Particular solutions in a notched pentagon

The vertices are A(0, 0), B(4, 1), C(6, 3), D(3, 2) and E(0, 3), anticlockwise. Enclose the lowest eigenvalues of the continuum −∇² with hard walls.

Bounds are rounded outwards (lower ones down, upper ones up), and the relative error ε is rounded up.

In polar coordinates about a corner, with θ = 0 on the next side and continuous across the polygon, write [ν] = J_ν(1.82r) sin νθ. If ν is a multiple of 180°/angle, this vanishes on both adjacent sides. The sum u of the terms below solves −∇²u = 1.82²u exactly, and is fitted to be small on the walls. Every fit starts from an accurate finite-element estimate of the level.

corner | angle | terms | r, θ at (1.2, 1.4) | value there
A | 75.96° | −0.08[2.370] + 0.85[4.739] | 1.844, 35.4° | −0.020
B | 149.04° | −0.42[1.208] + 0.5[2.416] + 0.26[3.623] + 0.53[4.831] | 2.828, 126.9° | −0.060
C | 26.57° | 0.09[6.776] | 5.060, 0.0° | 0
D | 216.87° | 0.42[0.830] + 0.56[1.660] + 0.84[2.490] + 0.79[3.320] + 0.39[4.150] − 1.13[4.980] | 1.897, 36.9° | 0.848
E | 71.57° | 0.51[2.515] − 0.23[5.030] | 2.000, 36.9° | 0.235

side | u at its midpoint, corner by corner | proved bound on its size along the side
AB | 0.0304 − 0.0540 + 0.0129 = −0.0107 | 0.018
BC | −0.1312 + 0.1128 + 0.0082 = −0.0102 | 0.018
CD | −0.1622 + 0.1479 + 0.0269 = 0.0126 | 0.014
DE | −0.163 + 0.189 − 0.030 = −0.004 | 0.023
EA | −0.043 + 0.004 + 0.054 = 0.015 | 0.029

On the disc of radius 1.05 about (1.2, 1.4), the angular mean of u is 1.003 J₀(1.82r), whose square integrates to 1.003²π×1.05²(J₀² + J₁²), with J₀ = 0.275 and J₁ = 0.581 at the rim. So ‖u‖ ≥ 1.19. Then ε = (wall maximum)√area/‖u‖ ≤ 0.029√9/1.19 ≤ 0.074, and Moler–Payne puts a level between 1.82²/(1 ± ε), in [3.08, 3.58]. It is λ₁, since finite elements prove λ₂ ≥ 6.05. Longer sums, with the wavenumber refitted, give:

terms | relative error ε | lower | upper | time
16 | 0.048 | 3.14 | 3.47 | 0.2 s
24 | 0.0094 | 3.270 | 3.333 | 0.3 s
32 | 0.0019 | 3.295 | 3.308 | 0.4 s
40 | 0.00021 | 3.3008 | 3.3023 | 0.4 s
48 | 1.8×10⁻⁵ | 3.30153 | 3.30166 | 0.5 s

With one corner left out and all 32 terms placed at the others, ε is 0.084 without D (ν = 0.830), 0.0051 without B (ν = 1.208), 0.0031 without A (ν = 2.370), 0.0020 without E (ν = 2.515) and 0.0012 without C (ν = 6.776).

Higher levels are enclosed in the same way, and numbered by finite-element bounds on their neighbours.

level | the one before ≤ | the next ≥ | ε, 48 terms | enclosure
2 | 3.31 | 8.47 | 4.9×10⁻⁵ | 6.12789 to 6.12850
3 | 6.13 | 8.96 | 4.7×10⁻⁵ | 8.59831 to 8.59913
4 | 8.60 | 11.2 | 1.3×10⁻⁵ | 9.10351 to 9.10375